Free fermions in disguise: an open chain of nine spins with multi-spin terms

Each site has a spin ½ with Pauli matrices X, Y, Z, and a string is a product of these. Enclose the lowest eigenvalue E₀ of
  (a) H = −X₁ − 2Z₁X₂ − Z₁Z₂X₃ − Z₂Z₃X₄ − Z₂Z₃Z₄X₅ − Z₃Z₄Z₅X₆ − 2Z₄Z₅Z₆X₇ − Z₅Z₆Z₇X₈ − 2Z₇Z₈X₉
  (b) H = −X₁ − Z₁X₂ − Z₁Z₂X₃ − Z₂Z₃X₄ − Z₂Z₃Z₄X₅ − Z₃Z₄Z₅X₆ − Z₄Z₅Z₆X₇ − Z₅Z₆Z₇X₈ − Z₇Z₈X₉
  (c) H = −X₁ − 2Z₁X₂ − Z₁Z₂X₃ − 2Z₂Z₃X₄ − 2Z₂Z₃Z₄X₅ − 2Z₃Z₄Z₅X₆ − 2Z₄Z₅Z₆X₇ − Z₅Z₆Z₇X₈ − 2Z₇Z₈X₉
  (d) H = −2X₁ − Z₁X₂ − 2Z₁Z₂X₃ − 2Z₂Z₃X₄ − 3Z₂Z₃Z₄X₅ − Z₃Z₄Z₅X₆ − Z₄Z₅Z₆X₇ − 3Z₅Z₆Z₇X₈ − 2Z₇Z₈X₉

Bounds, including intermediate ones, are rounded outwards (lower ones down, upper ones up). Percentages come from the rounded numbers as printed.

(a) A sum Σ aP of mutually anticommuting strings squares to Σ a², so it is at least −√(Σ a²). Splitting the terms into such groups,
  −X₁ − 2Z₁X₂ − Z₁Z₂X₃ ≥ −√(1 + 4 + 1) = −√6
  −Z₂Z₃X₄ − Z₂Z₃Z₄X₅ − Z₃Z₄Z₅X₆ ≥ −√(1 + 1 + 1) = −√3
  −2Z₄Z₅Z₆X₇ − Z₅Z₆Z₇X₈ − 2Z₇Z₈X₉ ≥ −√(4 + 1 + 4) = −3
and E₀ ≥ −3 − √3 − √6 ≥ −7.1816.

Among earlier terms, the j-th anticommutes with just those from number k on, where k = 1, 1, 2, 2, 3, 4, 5, 7 for j = 2 to 9. As k never falls, the anticommutation graph is a unit interval graph, with no claw and no chordless cycle beyond triangles. By the theorem of Fendley and of Elman, Chapman and Flammia, the levels are then all the sums Σ ±ε, where the 1/ε² are the roots of Q(u), the sum over commuting subsets of terms of Π(−u·coefficient²). Let Qⱼ be Q for the first j terms. A subset either omits the j-th term or omits its neighbours. From Q₀ = 1,
  Q₁ = Q₀ − uQ₀ = 1 − u
  Q₂ = Q₁ − 4uQ₀ = 1 − 5u
  Q₃ = Q₂ − uQ₀ = 1 − 6u
  Q₄ = Q₃ − uQ₁ = 1 − 7u + u²
  Q₅ = Q₄ − uQ₁ = 1 − 8u + 2u²
  Q₆ = Q₅ − uQ₂ = 1 − 9u + 7u²
  Q₇ = Q₆ − 4uQ₃ = 1 − 13u + 31u²
  Q₈ = Q₇ − uQ₄ = 1 − 14u + 38u² − u³
  Q₉ = Q₈ − 4uQ₆ = 1 − 18u + 74u² − 29u³
So x = ε² is a root of x³ − 18x² + 74x − 29:
  0.66 < ε < 0.67, where it goes from about −0.098 to 0.68
  2.34 < ε < 2.35, where it goes from about 0.69 to −0.87
  3.47 < ε < 3.48, where it goes from about −1.9 to 3.4

Hence E₀ ≥ −0.67 − 2.35 − 3.48 = −6.5 and E₀ ≤ −6.470, with a gap of at least 1.32 to the next distinct level. Numerically (uncertified) E₀ ≈ −6.4794, so the first bound was 11% too low.

(b) Grouping the terms,
  −X₁ − Z₁X₂ ≥ −√(1 + 1) = −√2
  −Z₁Z₂X₃ − Z₂Z₃X₄ − Z₂Z₃Z₄X₅ − Z₃Z₄Z₅X₆ ≥ −√(1 + 1 + 1 + 1) = −2
  −Z₄Z₅Z₆X₇ − Z₅Z₆Z₇X₈ − Z₇Z₈X₉ ≥ −√(1 + 1 + 1) = −√3
and E₀ ≥ −2 − √2 − √3 ≥ −5.1463.

From Q₀ = 1,
  Q₁ = Q₀ − uQ₀ = 1 − u
  Q₂ = Q₁ − uQ₀ = 1 − 2u
  Q₃ = Q₂ − uQ₀ = 1 − 3u
  Q₄ = Q₃ − uQ₁ = 1 − 4u + u²
  Q₅ = Q₄ − uQ₁ = 1 − 5u + 2u²
  Q₆ = Q₅ − uQ₂ = 1 − 6u + 4u²
  Q₇ = Q₆ − uQ₃ = 1 − 7u + 7u²
  Q₈ = Q₇ − uQ₄ = 1 − 8u + 11u² − u³
  Q₉ = Q₈ − uQ₆ = 1 − 9u + 17u² − 5u³
So x = ε² is a root of x³ − 9x² + 17x − 5:
  0.59 < ε < 0.6, where it goes from about −0.13 to 0.00026
  1.46 < ε < 1.47, where it goes from about 0.029 to −0.20
  2.55 < ε < 2.56, where it goes from about −0.058 to 1.3

Hence E₀ ≥ −0.6 − 1.47 − 2.56 = −4.63 and E₀ ≤ −4.600, with a gap of at least 1.18 to the next distinct level. Numerically E₀ ≈ −4.6117, so the first bound was 12% too low.

(c) Grouping the terms,
  −X₁ − 2Z₁X₂ − Z₁Z₂X₃ ≥ −√(1 + 4 + 1) = −√6
  −2Z₂Z₃X₄ − 2Z₂Z₃Z₄X₅ − 2Z₃Z₄Z₅X₆ − 2Z₄Z₅Z₆X₇ ≥ −√(4 + 4 + 4 + 4) = −4
  −Z₅Z₆Z₇X₈ − 2Z₇Z₈X₉ ≥ −√(1 + 4) = −√5
and E₀ ≥ −4 − √5 − √6 ≥ −8.6856.

From Q₀ = 1,
  Q₁ = Q₀ − uQ₀ = 1 − u
  Q₂ = Q₁ − 4uQ₀ = 1 − 5u
  Q₃ = Q₂ − uQ₀ = 1 − 6u
  Q₄ = Q₃ − 4uQ₁ = 1 − 10u + 4u²
  Q₅ = Q₄ − 4uQ₁ = 1 − 14u + 8u²
  Q₆ = Q₅ − 4uQ₂ = 1 − 18u + 28u²
  Q₇ = Q₆ − 4uQ₃ = 1 − 22u + 52u²
  Q₈ = Q₇ − uQ₄ = 1 − 23u + 62u² − 4u³
  Q₉ = Q₈ − 4uQ₆ = 1 − 27u + 134u² − 116u³
So x = ε² is a root of x³ − 27x² + 134x − 116:
  1.04 < ε < 1.05, where it goes from about −1.4 to 0.26
  2.25 < ε < 2.26, where it goes from about 0.14 to −2.7
  4.56 < ε < 4.57, where it goes from about −13 to 15

Hence E₀ ≥ −1.05 − 2.26 − 4.57 = −7.88 and E₀ ≤ −7.850, with a gap of at least 2.08 to the next distinct level. Numerically E₀ ≈ −7.8636, so the first bound was 10% too low.

(d) Grouping the terms,
  −2X₁ − Z₁X₂ ≥ −√(4 + 1) = −√5
  −2Z₁Z₂X₃ − 2Z₂Z₃X₄ − 3Z₂Z₃Z₄X₅ − Z₃Z₄Z₅X₆ ≥ −√(4 + 4 + 9 + 1) = −3√2
  −Z₄Z₅Z₆X₇ − 3Z₅Z₆Z₇X₈ − 2Z₇Z₈X₉ ≥ −√(1 + 9 + 4) = −√14
and E₀ ≥ −3√2 − √5 − √14 ≥ −10.2204.

From Q₀ = 1,
  Q₁ = Q₀ − 4uQ₀ = 1 − 4u
  Q₂ = Q₁ − uQ₀ = 1 − 5u
  Q₃ = Q₂ − 4uQ₀ = 1 − 9u
  Q₄ = Q₃ − 4uQ₁ = 1 − 13u + 16u²
  Q₅ = Q₄ − 9uQ₁ = 1 − 22u + 52u²
  Q₆ = Q₅ − uQ₂ = 1 − 23u + 57u²
  Q₇ = Q₆ − uQ₃ = 1 − 24u + 66u²
  Q₈ = Q₇ − 9uQ₄ = 1 − 33u + 183u² − 144u³
  Q₉ = Q₈ − 4uQ₆ = 1 − 37u + 275u² − 372u³
So x = ε² is a root of x³ − 37x² + 275x − 372:
  1.31 < ε < 1.32, where it goes from about −4.0 to 0.12
  2.78 < ε < 2.79, where it goes from about 5.0 to −1.6
  5.24 < ε < 5.25, where it goes from about −15 to 38

Hence E₀ ≥ −1.32 − 2.79 − 5.25 = −9.36 and E₀ ≤ −9.330, with a gap of at least 2.62 to the next distinct level. Numerically E₀ ≈ −9.3502, so the first bound was 9.3% too low.